Sturmian bounds for HeH₄⁵⁺ as a piece of the triangular lattice

Nuclei 1–5, of charges 2, 1, 1, 1, 1, are fixed in the xy plane at (0,0), (1,1), (3,1), (4,0) and (5,1), with x in units of 0.25 and y in units of 0.25√3. An electron in ℝ³, at distances r₁, …, r₅ from them, has H = −½Δ − 2/r₁ − 1/r₂ − 1/r₃ − 1/r₄ − 1/r₅ in atomic units. We enclose its ground energy E.

Bounds are rounded outwards (lower ones down, upper ones up), and the ratios Mv/v up for E's lower bound and down for its upper one. Gaps and percentages of −E come from the printed bounds.

The point group is Cs, and no two sites are equivalent. The table gives the distances Rᵢⱼ, the potential of the other charges Zⱼ, and ⟨H⟩ (rounded up) in each nucleus's own 1s orbital. Distances, overlaps and matrices are shown rounded, but used unrounded.
site | to 1 | to 2 | to 3 | to 4 | to 5 | Σ Zⱼ/Rᵢⱼ | 1s energy
1 | 0 | 0.5 | 0.866 | 1 | 1.32 | 4.91 | −6.20
2 | 0.5 | 0 | 0.5 | 0.866 | 1 | 8.15 | −4.69
3 | 0.866 | 0.5 | 0 | 0.5 | 0.5 | 8.31 | −4.73
4 | 1 | 0.866 | 0.5 | 0 | 0.5 | 7.15 | −4.52
5 | 1.32 | 1 | 0.5 | 0.5 | 0 | 6.51 | −4.28
Site 1 gives E ≤ −6.20, and merging all 6 units of charge gives E ≥ −18.

In the inner product of −½Δ + k²/2, k/rᵢ = Σₙ Pᵢₙ/n, where Pᵢₙ projects on the n² Sturmians of shell n about site i (hydrogen orbitals, all with exponent k). So H ≥ −k²/2 exactly when K = Σ ZᵢPᵢₙ/n is at most k (Birman–Schwinger). Past shell N, replacing 1/n by 1/(N+1) raises K and gives a lower bound on E, while replacing it by 0 gives an upper bound. As Σₙ Pᵢₙ = 1, either leaves a finite matrix.

For N = 1, K ≤ 3 + ½Σ ZᵢPᵢ₁, and that sum's nonzero eigenvalues are those of Mᵢⱼ = S(Rᵢⱼ)Zⱼ, with the overlap S(R) = (1+kR)e^(−kR). For a positive v, the top one lies between the least and greatest (Mv)ᵢ/vᵢ (Collatz–Wielandt). At k = 4.3, S(0.5) = 0.367, S(0.866) = 0.114, S(1) = 0.072 and S(1.32) = 0.023. Here are M and a v:
M | 1 | 2 | 3 | 4 | 5 | v | Mv/v
1 | 2 | 0.367 | 0.114 | 0.072 | 0.023 | 1 | 2.576
2 | 0.734 | 1 | 0.367 | 0.114 | 0.072 | 1 | 2.287
3 | 0.228 | 0.367 | 1 | 0.367 | 0.367 | 1 | 2.329
4 | 0.144 | 0.114 | 0.367 | 1 | 0.367 | 1 | 1.992
5 | 0.045 | 0.072 | 0.367 | 0.367 | 1 | 1 | 1.852
So K ≤ 3 + 2.576/2 ≤ 4.3, and E ≥ −9.245.
For the upper bound, K ≥ Σ ZᵢPᵢ₁. At k = 2.95, S(0.5) = 0.566, S(0.866) = 0.276, S(1) = 0.207 and S(1.32) = 0.099. Here are M and a v:
M | 1 | 2 | 3 | 4 | 5 | v | Mv/v
1 | 2 | 0.566 | 0.276 | 0.207 | 0.099 | 6 | 3.080
2 | 1.132 | 1 | 0.566 | 0.276 | 0.207 | 6 | 3.066
3 | 0.552 | 0.566 | 1 | 0.566 | 0.566 | 6 | 2.968
4 | 0.413 | 0.276 | 0.566 | 1 | 0.566 | 5 | 2.960
5 | 0.198 | 0.207 | 0.566 | 0.566 | 1 | 4 | 3.164
So K reaches 2.960 ≥ 2.95, and E ≤ −4.35125.

More shells, with k tuned, give these bounds in interval arithmetic. Only functions invariant under Cs are needed, as the ground state is positive.
N | functions | tail 6/(N+1) | lower | upper | gap/(−E) | time
1 | 5 | 3 | −8.83 | −4.52 | 58% | 20 ms
2 | 20 | 2 | −7.67 | −6.49 | 16% | 20 ms
3 | 50 | 3/2 | −7.50 | −7.19 | 4.2% | 20 ms
4 | 100 | 6/5 | −7.45 | −7.32 | 1.8% | 20 ms
6 | 280 | 6/7 | −7.427 | −7.391 | 0.49% | 60 ms
8 | 600 | 2/3 | −7.421 | −7.405 | 0.22% | 0.2 s
12 | 1820 | 6/13 | −7.4172 | −7.4118 | 0.073% | 2.9 s
From N = 8 to 12 the gap falls like N^−2.7. The upper bound passes site 1's −6.20 by N = 2. An uncertified Ritz calculation in 260 Gaussians gives −7.4149.

A cut only misprices the weight beyond it. Here, uncertified, are the N = 12 trial state's weights ⟨Pᵢₙ⟩ in percent, the Gaussians' ⟨1/rᵢ⟩ = −∂E/∂Zᵢ, and the same derivative of the N = 2 lower bound.
site | n=1 | 2 | 3 | 4 | 5 | n>5 | ⟨1/rᵢ⟩ | at N=2
1 | 43.6 | 34.3 | 15.7 | 3.7 | 1.3 | 1.4 | 1.83 | 2.14
2 | 51.5 | 38.6 | 6.0 | 2.1 | 0.8 | 1.0 | 1.99 | 2.10
3 | 48.6 | 36.2 | 10.1 | 2.2 | 1.1 | 1.8 | 1.92 | 1.94
4 | 28.4 | 41.5 | 20.2 | 4.9 | 2.1 | 2.9 | 1.56 | 1.61
5 | 16.7 | 35.1 | 28.2 | 10.9 | 3.6 | 5.5 | 1.29 | 1.39
So ⟨−½Δ⟩ ≈ −7.415 + 2×1.83 + 1.99 + 1.92 + 1.56 + 1.29 ≈ 3.0. Cutting only some sites from 8 shells to 2 drops the lower bound from −7.421 to −7.499 for {5} (1.1% of −E), −7.470 for {1} (0.66%), −7.461 for {4} (0.54%), −7.444 for {3} (0.31%) and −7.436 for {2} (0.20%).

Changing the charge of {1}, at N = 8:
charge | E
0.5 | [−5.2671, −5.2619]
1 | [−5.8862, −5.8799]
1.5 | [−6.5884, −6.5798]
2 | [−7.421, −7.405]
2.5 | [−8.448, −8.414]
3 | [−9.728, −9.660]
E is concave in it, with slope −⟨1/r₁⟩. So the chords from 2 to 1.5 and 2.5 prove 1.6 ≤ ⟨1/r₁⟩ ≤ 2.09.